Bounds on ground-state correlations in the Hubbard model on the square lattice at n = 1

Spin-½ electrons move on an infinite two-dimensional lattice. The bond vectors, in the lattice basis, are (1,0), (0,1). Each site has four bonds.

  H = −Σ_bonds t T_ij + Σ_sites (U/2) q_i²,

with T_ij = Σ_σ (c†_iσ c_jσ + h.c.) and q_i = n_i − 1. Here t = 1 and U = 8. There is n = 1 electron per site, and e is the ground-state energy per site. What can be proved about ⟨q(00)²⟩ and ⟨T(00,01)⟩ and about other local means, in any ground state averaged over the translations and point symmetries of H? Sites are named by position, so 10 is the site at (1,0).

Bounds and proved ranges are rounded outwards (lower ends down, upper ends up), and a tiny safety margin can shift even round values. Percentages and ratios come from the printed numbers.

Averaging also over spin rotations and the particle–hole symmetry changes none of the means bounded here. The state's expectation values (moments) have the given density, and obey four more kinds of constraint. Minimizing and maximizing a mean over all symmetric moments that do so is a semidefinite program, whose dual certifies the range.

Positivity: ⟨O†O⟩ ≥ 0 for every O on one bond, and for all linear combinations of the following. Operators are taken from windows: those of radius 0 to 3, counted in bonds, around the site 00 hold 1, 5, 13 and 25 sites. The largest supplies c_i; b_i. That of radius 2 supplies S_i; {n_i, n_i²}; c_i c_i; c†_i c_j; c_i c_j; q_i c_j; S_i c_j; c†_i c_j c_j; S_i S_j; S_i b_j. Here a pair i, j is a bond; b_iσ = (2n_i,−σ − 1)c_iσ; S is the spin. Adjoints and all spin components are included. Positivity is also imposed for all O on the sites 00 01 10 11. These involve 598 moments and give e ≥ −0.596.

Energy: a ground state lies below every trial state. Uncorrelated sites, filled at random so as to minimize just the on-site terms, have energy 0. A Hartree–Fock state in a doubled cell (local spins up to 0.45, hardly any net spin) gives e ≤ −0.465. Separate strips holding 7/8 of the bonds, in matrix-product states of bond dimension 120, give e ≤ −0.466. So the moments' energy is held below −0.466.

Stationarity: ⟨[H, O]⟩ = 0 for every number-conserving O. A search among O of low degree gave three independent equations with no new moments, raising the bound to −0.594. An example follows. We write P_ij = c†_i↑ c†_i↓ c_j↓ c_j↑ + h.c., X_ij = Σ_σ (c†_iσ c_jσ + h.c.)(n_i,−σ − ½), Y_ij = Σ_σ (c†_iσ c_jσ + h.c.)(n_i,−σ − n_j,−σ)², S_ij = ½ c†_i σ c_j + h.c. (σ being the Pauli matrices) and R_kij = c†_k↑ c†_k↓ (c_i↓ c_j↑ + c_j↓ c_i↑) + h.c.
O = Σ_σ (n_i,−σ − ½) c†_iσ c_jσ − h.c., with i = 20, j = 10, gives after merging equivalent terms
  −1 + 2⟨q(10)²⟩ − ⟨q(10) q(20)⟩ + 4⟨S(10)·S(20)⟩ + 2⟨P(10,20)⟩ + 4⟨Y(10,20)⟩ + 2⟨X(10,21)⟩ + ⟨X(00,20)⟩ − ⟨q(20) T(10,21)⟩ + 4⟨S(20)·S(10,21)⟩ + 2⟨R(20,10,21)⟩ − 0.5⟨q(20) T(10,30)⟩ + 2⟨S(20)·S(10,30)⟩ + ⟨R(20,10,30)⟩ = 0.
Without stationarity, the moments found at the lowest and highest ⟨q(00)²⟩ make it −1.12 and 0.92.

Stability: the state is a ground state of H − μN for some chemical potential μ, so ⟨O†[H − μN, O]⟩ ≥ 0. This is imposed for linear combinations of one-site operators from the window of radius 2. Particle–hole symmetry allows μ = 0, so they may add or remove particles. For Hermitian O it is the sum rule ⟨[O, [H, O]]⟩ ≥ 0:
  O = q(00) gives 4⟨T(00,01)⟩ ≥ 0.

The table has the proved ranges as constraints are added, and then as some are weakened again.
constraints | ⟨q(00)²⟩ | ⟨T(00,01)⟩ | seconds
single bonds and energy | 0.003 to 0.750 | 0.240 to 2.000 | <0.1
positivity and energy | 0.039 to 0.255 | 0.312 to 0.743 | 9
+ stationarity | 0.076 to 0.223 | 0.385 to 0.679 | 8
+ stability | 0.076 to 0.223 | 0.385 to 0.679 | 8
no energy ceiling | 0.000 to 0.286 | −0.001 to 0.721 | 7
no energy ceiling and no stability | 0.000 to 1.000 | −0.763 to 0.762 | 7
For ⟨q(00)²⟩, stationarity narrows the range by 32%. With no ceiling it is 1.9 times as wide, and there stability cuts 71% of the range. For ⟨T(00,01)⟩, stationarity narrows the range by 32%. With no ceiling it is 2.5 times as wide, and there stability cuts 53% of the range.

With all constraints, the proved ranges are these, beside uncertified values.
mean | bonds apart | proved range | best trial state | mean field
⟨q(00)²⟩ | 0 | 0.076 to 0.223 | 0.094 | 0.101
⟨T(00,01)⟩ | 1 | 0.385 to 0.679 | 0.422 | 0.436
⟨S(00)·S(01)⟩ | 1 | −0.329 to −0.049 | −0.256 | −0.217
⟨S(00)·S(20)⟩ | 2 | −0.475 to 0.250 | 0.115 | 0.199
⟨S(00)·S(11)⟩ | 2 | −0.325 to 0.222 | 0.129 | 0.200
⟨q(00) q(01)⟩ | 1 | −0.073 to 0.013 | −0.021 | −0.024
⟨q(00) q(11)⟩ | 2 | −0.068 to 0.064 | −0.001 | −0.001
⟨q(00) q(20)⟩ | 2 | −0.079 to 0.081 | −0.001 | −0.0002
⟨P(00,01)⟩ | 1 | −0.004 to 0.058 | 0.021 | 0.024

The sign of the spin correlation is antiferromagnetic for ⟨S(00)·S(01)⟩, and left open for ⟨S(00)·S(20)⟩ and ⟨S(00)·S(11)⟩. The ranges exclude none of the mean-field values. The energy itself is known to 27% of the 0.466 gained over the uncorrelated sites: −0.594 ≤ e ≤ −0.466.